Inner projections for two particles in a two-dimensional trap, with softened dipolar repulsion

Two particles in ℝ² have H = ½(p₁² + p₂² + r₁² + r₂²) + V in oscillator units, with V = 30/(8 + r³) at distance r. E is the lowest level with relative angular momentum 3 (as for polarized fermions) and an unexcited centre of mass.

Bounds are rounded outwards (lower ones down, upper ones up). Gaps come from the printed numbers.

Write the state as f(r) times the free r³ exp(−r²/4). On f, H = 5 + K + V, and means ⟨…⟩ have the weight r⁷ exp(−r²/2). Here Krᵏ = k rᵏ − k(k + 6) rᵏ⁻², so Kr² = −16 + 2r² and Kr³ = −27r + 3r³. Its levels are 0, 2, 4, … ⟨Krᵏ⟩ = 0 and ⟨r⟩ = μ = (35/16)√(π/2) ≈ 2.741625 give ⟨r²⟩ = 8, ⟨r³⟩ = 9μ, ⟨r⁴⟩ = 80, ⟨r⁵⟩ = 99μ, ⟨r⁶⟩ = 960, ⟨r⁷⟩ = 1287μ, ⟨r⁸⟩ = 13440 and ⟨r⁹⟩ = 19305μ.

Schwarz's inequality gives V ≥ |g⟩⟨g|/⟨g²/V⟩ for any g. Choosing g = (K − ε)f makes this weaker repulsion solvable: it lifts as many of K's levels above ε as the quadratic form G = ⟨fg⟩ + ⟨g²/V⟩ has negative directions. Try f = 1, with Kf = 0 and 1/V = (8 + r³)/30:
⟨(8 + r³)f²⟩ = ⟨8 + r³⟩ = 8 + 9μ.
So G ≈ 1.0892ε² − ε, negative from 0 to 0.918. Hence E − 5 ≥ 0.918.

At ε = 1.052, one level must be lifted:
f = 1 + 0.26r² − 0.02r³
g = −5.212 + 0.54r + 0.24648r² − 0.03896r³
⟨fg⟩ ≈ ⟨−5.212 + 0.54r − 1.10864r² + 0.20568r³ + 0.0532848r⁴ − 0.0150592r⁵ + 0.0007792r⁶⟩ ≈ −6.60213
⟨g²/V⟩ ≈ ⟨7.243985 − 1.501056r − 0.6073887r² + 1.084783r³ − 0.1826518r⁴ − 0.08104511r⁵ + 0.02281535r⁶ + 0.0006225197r⁷ − 0.0006401907r⁸ + 0.00005059605r⁹⟩ ≈ 6.59969.
G ≈ −0.00244 < 0, so E − 5 ≥ 1.052. Bazley's projection on 1, 2, 4, 8 and 16 of K's eigenfunctions gives 0.918, 1.0436, 1.052463, 1.052506 and 1.052520869.

Building f from the first n of 1, r², r³, …, with Rayleigh–Ritz in the same, encloses E − 5. Gaps are relative to V's shift of this level, about 1.05.
n | lower | upper | gap | time
2 | 1.043 | 1.055 | 1.1% | 9 ms
3 | 1.05236 | 1.05255 | 0.018% | 10 ms
4 | 1.05239 | 1.05254 | 0.014% | 10 ms
6 | 1.0525163 | 1.0525211 | 0.00046% | 20 ms
8 | 1.05252032 | 1.05252096 | 6.1×10⁻⁵% | 40 ms
12 | 1.0525209161 | 1.0525209210 | 4.7×10⁻⁷% | 80 ms
So 6.0525209161 ≤ E ≤ 6.0525209210.